N-representability conditions beyond T1 and T2: H₆⁻ on a square lattice with spacing 1.75 Å

H₆⁻, on the sites (0,0), (0,1), (0,2), (1,0), (1,1), (1,2) of a square lattice with spacing 1.75 Å. We keep all 7 electrons, in 6 atom-centred combinations of ROHF/cc-pVDZ orbitals of the doublet. They are 1 = s(H1), 2 = s(H2), 3 = s(H3), 4 = s(H4), 5 = s(H5), 6 = s(H6).

H = Σ h_pq E_pq + ½ Σ (pq|rs)(E_pq E_rs − δ_qr E_ps), where E_pq = a_p†a_q + b_p†b_q, and a and b annihilate up and down electrons. Our bounds are for this finite model, defined by these rounded integrals, with h_pq = h_qp, (pq|rs) = (qp|rs) = (rs|pq) and all others zero. Repulsion integrals under 2 were replaced by their mean field. All energies are in millihartree.
h11 = −1544, h22 = −1757, h33 = −1544, h44 = −1544, h55 = −1757, h66 = −1544, h12 = −76, h13 = 21, h14 = −73, h15 = −22, h16 = 6, h23 = −76, h24 = −22, h25 = −92, h26 = −22, h34 = 6, h35 = −22, h36 = −73, h45 = −76, h46 = 21, h56 = −76
(11|11) = 626, (11|22) = 285, (11|33) = 148, (11|44) = 290, (11|55) = 208, (11|66) = 134, (22|22) = 627, (22|33) = 285, (22|44) = 208, (22|55) = 284, (22|66) = 208, (33|33) = 626, (33|44) = 134, (33|55) = 208, (33|66) = 290, (44|44) = 626, (44|55) = 285, (44|66) = 148, (55|55) = 627, (55|66) = 285, (66|66) = 626
(12|12) = 5, (14|14) = 7, (23|23) = 5, (25|25) = 5, (36|36) = 7, (45|45) = 5, (56|56) = 5
(11|12) = −6, (11|13) = −4, (11|14) = −12, (11|15) = 13, (11|16) = 5, (11|23) = −3, (11|24) = 6, (11|25) = 2, (11|45) = −3, (11|46) = −2, (22|12) = −4, (22|13) = −4, (22|14) = −3, (22|15) = 7, (22|16) = −3, (22|23) = −4, (22|24) = 12, (22|25) = −3, (22|26) = 12, (22|34) = −3, (22|35) = 7, (22|36) = −3, (22|46) = −2, (33|12) = −3, (33|13) = −4, (33|23) = −6, (33|25) = 2, (33|26) = 6, (33|34) = 5, (33|35) = 13, (33|36) = −12, (33|46) = −2, (33|56) = −3, (44|12) = −3, (44|13) = −2, (44|14) = −12, (44|15) = 6, (44|24) = 13, (44|25) = 2, (44|34) = 5, (44|45) = −6, (44|46) = −4, (44|56) = −3, (55|13) = −2, (55|14) = −3, (55|15) = 12, (55|16) = −3, (55|24) = 7, (55|25) = −3, (55|26) = 7, (55|34) = −3, (55|35) = 12, (55|36) = −3, (55|45) = −4, (55|46) = −4, (55|56) = −4, (66|13) = −2, (66|16) = 5, (66|23) = −3, (66|25) = 2, (66|26) = 13, (66|35) = 6, (66|36) = −12, (66|45) = −3, (66|46) = −4, (66|56) = −6

We want a narrow window on the energy E of the lowest doublet. What should we reach for if even the three-index conditions T1 and T2 aren't enough? The variational 2-RDM (two-electron reduced density matrix) lower bound, or bootstrap, is a semidefinite program. Its unknowns are the one- and two-body moments (expectation values), and it minimizes ⟨H⟩ under conditions that the true state meets. The moments that it finds, the minimizer, need not be those of any state. They can be taken real, and averaged over spin rotations. For an open shell, averaging over rotations makes the program smaller but the bound weaker. We start with the sum rules ⟨N⟩ = 7, ⟨E_pq N⟩ = 7⟨E_pq⟩ and ⟨S²⟩ = ¾, and with ⟨O†O⟩ ≥ 0 for every O that removes two electrons (the P condition), adds two (Q) or moves one (G). Once we have added the three-index conditions, we set a target for the gap. At each step we try several further conditions, and keep the cheapest that meets the target, or else the cheapest that gains at least three quarters as much as the best.

For orbital 1, say, S1 is its spin, and s1 projects on single occupation. A configuration lists the number of electrons in each orbital. The upper bound comes from a trial state, here the lowest doublet eigenvector, at −6597.019. Its main configurations, with their weights rounded down, are 121111 11.0%, 111121 11.0%, 211111 9.2%, 112111 9.2%, 111211 9.2%, 111112 9.2%. Numbers are computed in floating point unless they are called proved. Proved bounds are rounded outwards. Unproved energies and gains can be off by 1 in their last digit, as we round them so that they add up. Working uses the printed numbers, an expectation value given without working uses the unrounded moments, and a 0 may be a small number rounded.

P, Q and G give −6639.568, which leaves a gap of 42.549. We show a few of the moments, rounded, in units of 10⁻³. We mostly pick ones that differ a lot from the trial state's.
moment | meaning | trial state | minimizer
s2 | s(H2) singly occupied | 668 | 747
s5 | s(H5) singly occupied | 668 | 747
S1·S2 | spin correlation of s(H1) and s(H2) | −157 | −188
S2·S3 | spin correlation of s(H2) and s(H3) | −157 | −188
S4·S5 | spin correlation of s(H4) and s(H5) | −157 | −188
E31 | an electron from s(H1) to s(H3) | 126 | 75
E52 | an electron from s(H2) to s(H5) | 200 | 228
Against the trial state, the minimizer changes the terms of H that move no electrons by −67.29. Among the others, it saves most on moving an electron from s(H2) to s(H5) (−5.31).

Erdahl's T1 condition is ⟨O†O + OO†⟩ ≥ 0 for any sum O of products of three annihilators. The three-body terms cancel. T2 is like T1, but for products of a creator followed by two annihilators. The negative eigenvalues of the whole T1 matrix, over spin orbitals, add up to −1279 in those units, with most weight on products of the orbitals 124 (3%), 145 (3%), 236 (3%) and 356 (3%). Those of T2 add up to −5183, led by 1†12 (1%), 3†23 (1%), 4†45 (1%) and 6†56 (1%).

T2′ extends T2 by letting each of its two squares add its own single annihilators, on any of the same orbitals, to O.
Adding all of T1, which costs 2695, leaves 20.216. Adding all of T2′ as well, which costs 30201, leaves 6.542.

Step 1. Together they give −6603.561, which leaves a gap of 6.542. We set a target of 0.5. The unit is now 10⁻⁴.
moment | meaning | trial state | minimizer
S1·S4 | spin correlation of s(H1) and s(H4) | −2449 | −2328
S2·S5 | spin correlation of s(H2) and s(H5) | 117 | −60
S3·S6 | spin correlation of s(H3) and s(H6) | −2449 | −2328
E31 | an electron from s(H1) to s(H3) | 1262 | 1096
E52 | an electron from s(H2) to s(H5) | 2003 | 2176
Against the trial state, the minimizer changes the terms of H that move no electrons by −17.04. Among the others, it saves most on moving an electron from s(H2) to s(H5) (−3.08).

We can ask that a few orbitals have a positive reduced density matrix, with only the electron numbers and spins that the other orbitals can complete. Its higher moments are new unknowns, shared with any other condition on those orbitals. Three-positivity is ⟨O†O⟩ ≥ 0 for every O with terms of degree one and three, with the three-body moments as new unknowns.
A condition's cost is its number of Lagrange multipliers: one for an equation or inequality, and r(r + 1)/2 for each spin block with r rows, which makes 2034 for P, Q and G. Its least eigenvalue is that of its matrix at the current minimizer, in the moments' units, with a row for each distinct product of operators. Its gain is the rise in the bound when we add it and solve again. A density matrix has a row for each allowed state. Higher moments are chosen to make the least eigenvalue as large as possible, even where kept conditions share them.
To search for good orbitals for a type and size of condition, we find its least eigenvalue on up to 20 sets, and try those where it is lowest.
condition | cost | least eigenvalue | gain
density matrix of {1,4,5} | 104 | 0.41 | 0.000
density matrix of {1,2,4,5} | 846 | −1.2 | 1.349
density matrix of {2,3,5,6} | 846 | −1.2 | 1.349
density matrix of {3,4,5,6} | 846 | −0.67 | 0.232
density matrices of all triples | 2080 | 0.32 | 0.000
three-positivity on {1,2,4,5} | 5732 | −9.6 | 0.412
three-positivity on {1,2,4,5,6} | 21330 | −20 | 1.602
three-positivity on {2,3,4,5,6} | 21330 | −20 | 1.602
We keep the density matrix of {1,2,4,5}, and the gap falls to 5.193.

Step 2.
moment | meaning | trial state | minimizer
S1·S4 | spin correlation of s(H1) and s(H4) | −2449 | −2315
S2·S5 | spin correlation of s(H2) and s(H5) | 117 | −63
S3·S6 | spin correlation of s(H3) and s(H6) | −2449 | −2309
E31 | an electron from s(H1) to s(H3) | 1262 | 1102
E52 | an electron from s(H2) to s(H5) | 2003 | 2147

The Brillouin conditions are ⟨[H, E_pq]⟩ = 0, which holds in any eigenstate.
condition | cost | least eigenvalue | gain
Brillouin conditions | 15 | – | 0.021
density matrix of {2,3,6} | 104 | 0.39 | 0.000
density matrix of {1,2,3,6} | 846 | −0.61 | 0.221
density matrix of {2,3,5,6} | 846 | −1.2 | 1.476
density matrix of {3,4,5,6} | 846 | −0.61 | 0.221
three-positivity on {2,3,5,6} | 5732 | −11 | 0.506
three-positivity on {1,2,3,5,6} | 21330 | −22 | 1.922
three-positivity on {1,2,4,5,6} | 21330 | −12 | 0.805
three-positivity on {2,3,4,5,6} | 21330 | −22 | 1.922
The last addition has raised the gain of three-positivity on {2,3,4,5,6} from 1.602 to 1.922. We keep the density matrix of {2,3,5,6}, and the gap falls to 3.717.

Step 3.
moment | meaning | trial state | minimizer
S1·S4 | spin correlation of s(H1) and s(H4) | −2449 | −2341
S2·S5 | spin correlation of s(H2) and s(H5) | 117 | −58
S3·S6 | spin correlation of s(H3) and s(H6) | −2449 | −2341
E31 | an electron from s(H1) to s(H3) | 1262 | 1119
E52 | an electron from s(H2) to s(H5) | 2003 | 2117

condition | cost | least eigenvalue | gain
density matrix of {1,5,6} | 104 | 1.1 | 0.001
density matrix of {1,2,3,4} | 846 | −0.58 | 0.335
density matrix of {1,2,3,6} | 846 | −0.58 | 0.335
density matrix of {3,4,5,6} | 846 | −0.58 | 0.335
three-positivity on {1,2,3,4} | 5732 | −4.8 | 0.080
three-positivity on {1,2,3,4,6} | 21330 | −16 | 0.677
three-positivity on {1,3,4,5,6} | 21330 | −16 | 0.677
three-positivity on {2,3,4,5,6} | 21330 | −13 | 0.939
The last addition has raised the gain of the density matrix of {1,2,3,6} from 0.221 to 0.335. We keep three-positivity on {2,3,4,5,6}, and the gap falls to 2.778.

We stop here, as the program now has too many unknowns.

These three additions cost 23022, and fall short of the target. Leaving out each addition in turn would lose 1.610, 0.493 and 0.939. With our additions but without T2′, the gap would be 7.940. For the member of the multiplet with Sz = S, which S₊ annihilates, instead of the average over rotations, P, Q, G, T1 and T2′ alone would leave 1.736.

For the conditions that we kept, the Lagrange multipliers write H as a constant plus terms with nonnegative expectation values (a sum-of-squares certificate, too long to print). Rounding them and the trial state, checking in exact arithmetic and rounding the result outwards proves −6599.798 ≤ E ≤ −6597.019.
Evaluating the certificate in the trial state shows where the remaining gap is, rounded so as to add up: 0.189 in Q, 0.241 in all of T1, 0.957 in all of T2′, 0.470 in the density matrix of {1,2,4,5}, 0.247 in the density matrix of {2,3,5,6} and 0.674 in three-positivity on {2,3,4,5,6}. The other conditions have under 0.001 each.